Bose–Hubbard model on the anisotropic triangular lattice at fixed chemical potential: moment bootstrap

Each site of the infinite anisotropic triangular lattice (parallel chains, joined by zigzag bonds) holds any number of bosons, n = b†b. A site has 2 chain bonds and 4 zigzag bonds.
H = −Σ_chain (b_i†b_j + h.c.) − 2 Σ_zigzag (b_i†b_j + h.c.) + 20 Σ n_i(n_i − 1) − 26 Σ n_i.
Bound e, the lowest energy per site over all particle numbers.

Bounds and proved ranges are rounded outwards (lower ends down, upper ends up). Gaps come from the rounded bounds.

For a first lower bound, dropping (b_i − b_j)†(b_i − b_j) ≥ 0 from every bond leaves 20n(n − 1) − 36n on each site. For n = 0, 1, 2, … this convex function starts 0, −36, −32, 12, so e ≥ −36.

Trial states give the upper bounds −27.94 from a mean-field product with ⟨n⟩ = 1.22 and |⟨b⟩| = 0.84; −28.09 from a product of clusters of 4 sites.

The bootstrap works with the moments of a large periodic lattice's ground state, which stays a ground state when averaged over the space group, complex conjugation and the global phase. Let 1 be a neighbour of site 0 across a chain bond and 2 be a neighbour across a zigzag bond, and average over the choices. Then
e = −26⟨n⟩ + 20⟨b†²b²⟩ − 2⟨b₀†b₁⟩ − 8⟨b₀†b₂⟩.
Minimizing this under constraints that the ground state obeys gives a lower bound. For any operators O, the matrix ⟨O†O′⟩ is positive (positivity), and ⟨[H, O]⟩ = 0 (stationarity). As no O can lower the energy, the matrix G(O, O′) = ½⟨O†[H, O′] + O′†[H, O]⟩ is positive too (stability). For example,
G(b, b) = 26⟨n⟩ − 40⟨b†²b²⟩ + 2⟨b₀†b₁⟩ + 8⟨b₀†b₂⟩
G(b†, b†) = −26 + 54⟨n⟩ + 40⟨b†²b²⟩ − 2⟨b₀†b₁⟩ − 8⟨b₀†b₂⟩
G(n, n) = 2⟨b₀†b₁⟩ + 8⟨b₀†b₂⟩
G(b², b²) = 12⟨b†²b²⟩ − 80⟨b†³b³⟩ + 4⟨b₀†²b₀b₁⟩ + 16⟨b₀†²b₀b₂⟩
G(b†b², b†b²) = −14⟨b†²b²⟩ − 94⟨b†³b³⟩ − 40⟨b†⁴b⁴⟩ + 4⟨b₀†²b₀b₁⟩ + 16⟨b₀†²b₀b₂⟩ + 2⟨b₀†³b₀²b₁⟩ + 8⟨b₀†³b₀²b₂⟩
G(b†², b†²) = −24 + 432⟨n⟩ + 468⟨b†²b²⟩ + 80⟨b†³b³⟩ − 8⟨b₀†b₁⟩ − 32⟨b₀†b₂⟩ − 4⟨b₀†²b₀b₁⟩ − 16⟨b₀†²b₀b₂⟩
G(b, b†b²) = −14⟨b†²b²⟩ − 40⟨b†³b³⟩ + 2⟨b₀†²b₀b₁⟩ + 8⟨b₀†²b₀b₂⟩

The first rung is positivity for the operators 1, b₀², b₀³, and b, b† and n on site 0 and its 6 neighbours. Later rungs add stationarity and stability, which grow with the moments in use, and these groups of operators with their adjoints (not counting any that the first rung has):
hops (12 operators): b_i†b_j, n_j on bonds at site 0
far (24 operators): b within two steps
cubics (62 operators): b_i, n_i b_i, n_i b_j, b_i†b_j² on the hops' bonds
pairs (25 operators): b_i², b_i b_j there
quartics (37 operators): b_i†²b_i², b_i†²b_i b_j, n_i n_j there
integers: ⟨O†(n₀ − m)(n₀ − m − 1)O′⟩ is positive, for m = 0…3 and O of degree 2 or less
Each dual certificate is checked in interval arithmetic. Its residual is controlled by a priori bounds ⟨b†ᵏbᵏ⟩ ≤ 1.9, 1.8, 0.88, 0.49, … for k = 1, 2, …, which follow from G(bᵏ, bᵏ) ≥ 0.

Each row keeps the earlier constraints. Where there was a choice, the first column shows the gap that each candidate would leave, and the best was taken. Gaps to −28.09 are relative to the size of the best trial state's hopping energy, which is 7.14.
gap if added | added | moments | largest matrix | e ≥ | gap | seconds (other candidates excluded)
– | first rung | 15 | 8 | −39.21 | 156% | 0.03
– | stationarity and stability | 26 | 8 | −39.21 | 156% | 0.03
hops 32%, far 156%, cubics 43%, pairs 156%, quartics 84%, integers 111% | hops | 154 | 20 | −30.38 | 32% | 0.1
far 32%, cubics 26%, pairs 28%, quartics 15%, integers 32% | quartics | 409 | 57 | −29.14 | 15% | 0.4
far 15%, cubics 14%, pairs 15%, integers 14% | cubics | 1050 | 57 | −29.07 | 14% | 4
far 12%, pairs 14%, integers 13% | far | 1371 | 57 | −28.96 | 12% | 7
pairs 12%, integers 11% | integers | 1371 | 57 | −28.91 | 11% | 8
– | pairs | 1371 | 57 | −28.90 | 11% | 9
The last rung has 133 stationarity equations. Its gap is 30% without stability, 26%* without quartics, 17% without hops, 14% without cubics, 13% without far, 12% without integers and still 11% without stationarity or without pairs. An asterisk means that the solver stalled short of the optimum, and the entry is the best that was certified with those constraints or some of them.

Some optimal moments of the first and last rungs follow. They are uncertified, and quantities at an optimum use their unrounded values. Extremizing a moment on the last rung, with the energy held below the best trial state's, proves a range for it. A dash marks a first-rung moment that isn't in e, or a range that wasn't calculated.
moment | first rung | last rung | proved range
⟨n⟩ | 1.40 | 1.23 | 1.07 to 1.34
⟨b†²b²⟩ | 0.56 | 0.54 | 0.21 to 0.77
⟨b₀†b₁⟩ | 1.40 | 0.75 | 0.35 to 0.94
⟨b₀†b₂⟩ | 1.400 | 0.777 | –
⟨n₀n₁⟩ | – | 1.475 | –
⟨b†³b³⟩ | – | 0.041 | –
At the last optimum, G(b, b†b²)² ≤ G(b, b) G(b†b², b†b²) reads 2.45² ≤ 18.2 × 2.80. The density is strictly between 1 and 2, which excludes a Mott insulator of integer filling. In all, −28.90 ≤ e ≤ −28.09. Fitted to the last rung's moments, the operator A ≈ b₀ + 2.45n₀b₀ − 0.17 Σ_chain b_j − 0.45 Σ_zigzag b_j + 0.13n₀ Σ_chain b_j + 0.091n₀ Σ_zigzag b_j + 0.063 Σ_chain n_j b_j − 0.51 Σ_zigzag n_j b_j has ⟨A†A⟩ = 0.0054 before rounding, against 1.2 for its first term alone, so its square is a nearly tight constraint.

With stationarity, stability, hops, quartics and cubics added, at other chemical potentials:
coefficient of Σ n | e ≥ | trial state's e | ⟨n⟩
−6 | −8.60 | −7.67 | 0.67 to 1.01
−16 | −18.01 | −17.01 | 0.87 to 1.14
−36 | −43.08 | −41.74 | 1.30 to 1.74
−46 | −59.97 | −58.34 | 1.57 to 1.99